A parabolic quantum dot with Rashba coupling in a magnetic field

An electron in the continuum plane has H = ½π² + 4.5r² + 0.25(σ_xπ_y − σ_yπ_x) − 0.25σ_z, with π = p + 1.25(−y, x) for a field B = 2.5, Pauli matrices σ and ħ = m = e = 1. Enclose E, the lowest level with J = L_z + σ_z/2 = 1/2.

Bounds, including intermediate ones, are rounded outwards (lower ones down, upper ones up). Relative gaps and percentages come from the printed numbers.

The Fock–Darwin frequencies are Ω = √(9 + 1.5625) = 3.25 and Ω ± B/2 = 4.5 and 2. With n₊ and n₋ circular quanta, L_z = n₊ − n₋ and the energy is 3.25 + 4.5n₊ + 2n₋ − 0.25σ_z. The coupling raises n₊ while turning ↑ to ↓, with the squared element (0.25·4.5)²(n₊ + 1)/3.25 = (81/208)(n₊ + 1), and raises n₋ while turning ↓ to ↑, with (1/13)(n₋ + 1). The sector is a chain with energies aᵢ and bonds bᵢ from i to i + 1:
i | n₊, n₋, spin | aᵢ | bᵢ²
0 | 0, 0, ↑ | 3 | 81/208
1 | 1, 0, ↓ | 8 | 1/13
2 | 1, 1, ↑ | 9.5 | 81/104
3 | 2, 1, ↓ | 14.5 | 2/13
4 | 2, 2, ↑ | 16 | 243/208
5 | 3, 2, ↓ | 21 | 3/13

Read as a gauge field, the coupling costs 0.0625, and the diamagnetic inequality gives H ≥ 3 − 0.0625 − 0.25 = 2.6875. Completing a square on each mode instead leaves 3.25 − 0.25 − 9/104 for ↑ and 3.25 + 0.25 − 1/26 for ↓, so H ≥ 303/104.

Cutting the chain gives upper bounds. For lower bounds, Cauchy–Schwarz trades each bond b of the tail for shifts −w and −b²/w of its two sites. If the tail then stays above ε, there are at most as many levels below ε as negative pivots dᵢ = aᵢ − ε − bᵢ²/dᵢ₊₁.

Keep 3 sites, with w alternating between 0.068 and 0.012 from b₂ on. Site 3 becomes 14.5 − 0.012 − (81/104)/0.068 ≥ 3.0343800, and site 4 becomes 16 − 0.068 − (2/13)/0.012 ≥ 3.1114871. Every two sites these rise by 0.77 and 0.090. At ε = 2.9231158:
  d₂ = 6.5768842 − 0.068 ≈ 6.508884
  d₁ = 5.0768842 − (1/13)/6.508884 ≈ 5.06506603
  d₀ = 0.0768842 − (81/208)/5.06506603 ≈ 0.000000093
With no negative pivots, E ≥ 2.9231158. The plain cut at ε = 2.9231178 has
  d₂ = 6.5768822
  d₁ = 5.0768822 − (1/13)/6.576882 ≈ 5.06518622
  d₀ = 0.0768822 − (81/208)/5.06518622 ≈ −0.000000082
With one negative pivot, E ≤ 2.9231178.

Keep 4 sites, with w alternating between 0.012 and 0.065 from b₃ on. Site 4 becomes 16 − 0.065 − (2/13)/0.012 ≥ 3.1144871794, and site 5 becomes 21 − 0.012 − (243/208)/0.065 ≥ 3.0146272189. Every two sites these rise by 0.090 and 0.51. At ε = 2.9231159097:
  d₃ = 11.5768840903 − 0.012 ≈ 11.56488
  d₂ = 6.5768840903 − (81/104)/11.56488 ≈ 6.5095383
  d₁ = 5.0768840903 − (1/13)/6.5095383 ≈ 5.0650671114
  d₀ = 0.0768840903 − (81/208)/5.0650671114 ≈ 0.000000000048
With no negative pivots, E ≥ 2.9231159097. The plain cut at ε = 2.9231159117 has
  d₃ = 11.5768840883
  d₂ = 6.5768840883 − (81/104)/11.57688 ≈ 6.5096081
  d₁ = 5.0768840883 − (1/13)/6.5096081 ≈ 5.0650672361
  d₀ = 0.0768840883 − (81/208)/5.0650672361 ≈ −0.000000000059
With one negative pivot, E ≤ 2.9231159117.

In exact arithmetic, with gaps relative to the oscillator energy 3.25:
sites | first w | lower | upper | relative gap | seconds
1 | 0.077 | 2.922 | 3.001 | 0.024 | 0.03
2 | 0.012 | 2.92311 | 2.92330 | 5.8e-5 | 0.04
3 | 0.068 | 2.9231158 | 2.9231178 | 6.2e-7 | 0.04
4 | 0.012 | 2.9231159097 | 2.9231159117 | 6.2e-10 | 0.04

The eigenstate's weights on sites 0 to 3 are about 0.98502, 0.01495, 2.7e-5 and 1.6e-7 (uncertified). They give ⟨σ_z⟩ ≈ 0.970. Second-order perturbation theory from site 0 gives 3 − (81/208)/5 ≈ 2.92212, which is below the best lower bound by 0.031% of 3.25.

The lowest level at six values of J:
J | without the coupling | lower | upper
3/2 | 7.5 | 7.34846 | 7.34847
1/2 | 3 | 2.92311 | 2.92312
−1/2 | 3.5 | 3.44844 | 3.44845
−3/2 | 5.5 | 5.40013 | 5.40014
−5/2 | 7.5 | 7.35454 | 7.35455
−7/2 | 9.5 | 9.31124 | 9.31125
Of these, J = 1/2 is the lowest. Any other J has n₊ ≥ 2 or n₋ ≥ 4, so its quanta carry at least 8. Completing squares with a share 0.1 of that energy absorbs the coupling, and leaves at least 3.25 + 0.9·8 + min(−0.25 − (9/104)/0.1, 0.25 − (1/26)/0.1) ≥ 9.334, so J = 1/2 is the ground state.